Anisotropic Rabi model: bounds on ⟨σz⟩

A doublet (σz = ±1, σ₊ = σ₋† = |↑⟩⟨↓|) couples to an untruncated oscillator a. In units of a's quantum,
H = a†a + 0.25σz + 1.5(aσ₊ + a†σ₋) + 0.4(a†σ₊ + aσ₋).
Enclose ⟨σz⟩ in the lowest of the states that H connects to |0,↑⟩ (no quanta).

Bounds are rounded outwards (lower ones down, upper ones up), and pivots are rounded down. Widths come from the printed numbers.

aσ₋ annihilates |0,↑⟩, and a†σ₋ and a†σ₊ alternately generate |0,↑⟩, |1,↓⟩, |2,↑⟩, |3,↓⟩, |4,↑⟩, …. In this chain d(n) = ⟨n|H|n⟩ and β(n) = ⟨n−1|H|n⟩², counting sites from 0.
|2j,↑⟩: d(2j) = 2j + 0.25, β(2j) = 0.16(2j).
|2j+1,↓⟩: d(2j+1) = (2j+1) − 0.25 = 2j + 0.75, β(2j+1) = 2.25(2j+1).
Thus d = 0.25, 0.75, 2.25, 2.75, 4.25, 4.75, 6.25, 6.75, … and β = 0, 2.25, 0.32, 6.75, 0.64, 11.25, 0.96, 15.75, ….

The lowest state is a trial state for H + εσz, whose lowest level therefore obeys E(ε) ≤ E(0) + ε⟨σz⟩. So E(0) is needed from above, and E(±ε) from below. The state ψ = (100, −91, 34, −24, 6, −3) has Σψ² = 20058 and Σdψ² = 2500 + 6210.75 + 2601 + 1584 + 153 + 42.75 = 13091.5, and the links subtract 2(9100√2.25 + 3094√0.32 + 816√6.75 + 144√0.64 + 18√11.25) ≥ 35391.6, so ⟨H⟩ ≤ (13091.5 − 35391.6)/20058 ≤ −1.1117. Its own value of σz, (10000 − 8281 + 1156 − 576 + 36 − 9)/20058 ≈ 0.116, is no bound.

For ε = 0.05, d(2j) = 2j + 0.3 and d(2j+1) = 2j + 0.7. For any weight q > 0, a link can lower the energy by at most qψ(n)² + (β/q)ψ(n−1)², by a completed square. So H ≥ diag R, with R(n) = d(n) − q(n) − β(n+1)/q(n+1) and q(0) = 0. The weights q(2j) = 0.64(2j) and q(2j+1) = 0.9(2j+1) give
R(2j) = 2j + 0.3 − 0.64(2j) − 2.5 = 0.72j − 2.2,
R(2j+1) = 2j + 0.7 − 0.9(2j+1) − 0.25 = 0.2j − 0.45.
Beyond site 5, R(n) ≥ R(6) = −0.04 ≥ x = −1.107, so there the pivots of H − x, eliminated inwards by p(n) = d(n) − x − β(n+1)/p(n+1), are at least q(n). From q(6) = 3.84, rounding down:
p(5): 5.807 − 0.96/3.84 → 5.557
p(4): 5.407 − 11.25/5.557 → 3.3825
p(3): 3.807 − 0.64/3.3825 → 3.6177
p(2): 3.407 − 6.75/3.6177 → 1.5411
p(1): 1.807 − 0.32/1.5411 → 1.5993
p(0): 1.407 − 2.25/1.5993 → 0.0001
All are positive, so E(0.05) ≥ −1.107.

For ε = −0.05, d(2j) = 2j + 0.2 and d(2j+1) = 2j + 0.8. The same q gives R(2j) = 0.72j − 2.3 and R(2j+1) = 0.2j − 0.35. Beyond site 5, R(n) ≥ R(6) = −0.14 ≥ x = −1.1187, and from q(6) = 3.84:
p(5): 5.9187 − 0.96/3.84 → 5.6687
p(4): 5.3187 − 11.25/5.6687 → 3.3341
p(3): 3.9187 − 0.64/3.3341 → 3.7267
p(2): 3.3187 − 6.75/3.7267 → 1.5074
p(1): 1.9187 − 0.32/1.5074 → 1.7064
p(0): 1.3187 − 2.25/1.7064 → 0.0001
So E(−0.05) ≥ −1.1187.

Hence ⟨σz⟩ ≥ (−1.107 + 1.1117)/0.05 = 0.094 and ⟨σz⟩ ≤ (−1.1117 + 1.1187)/0.05 = 0.14. With more digits in the energies:
last site kept | ε | lower | upper | width/range of σz
2 | ±0.1 | −0.97 | 1.36 | 1.2
2 | ±0.01 | −11.2 | 11.6 | 11
2 | ±0.001 | −113 | 114 | 114
5 | ±0.1 | 0.085 | 0.149 | 0.032
5 | ±0.01 | 0.100 | 0.134 | 0.017
5 | ±0.001 | −0.02 | 0.26 | 0.14
11 | ±0.1 | 0.087 | 0.148 | 0.031
11 | ±0.01 | 0.1142 | 0.1203 | 0.0031
11 | ±0.001 | 0.11695 | 0.11756 | 3.1e-4

The curvature −E″(0) ≈ 0.60 adds about 0.60|ε| to the width at small ε, while errors in the energies are divided by |ε|. From the row with last site 11 and ε = ±0.001, 0.11695 ≤ ⟨σz⟩ ≤ 0.11756.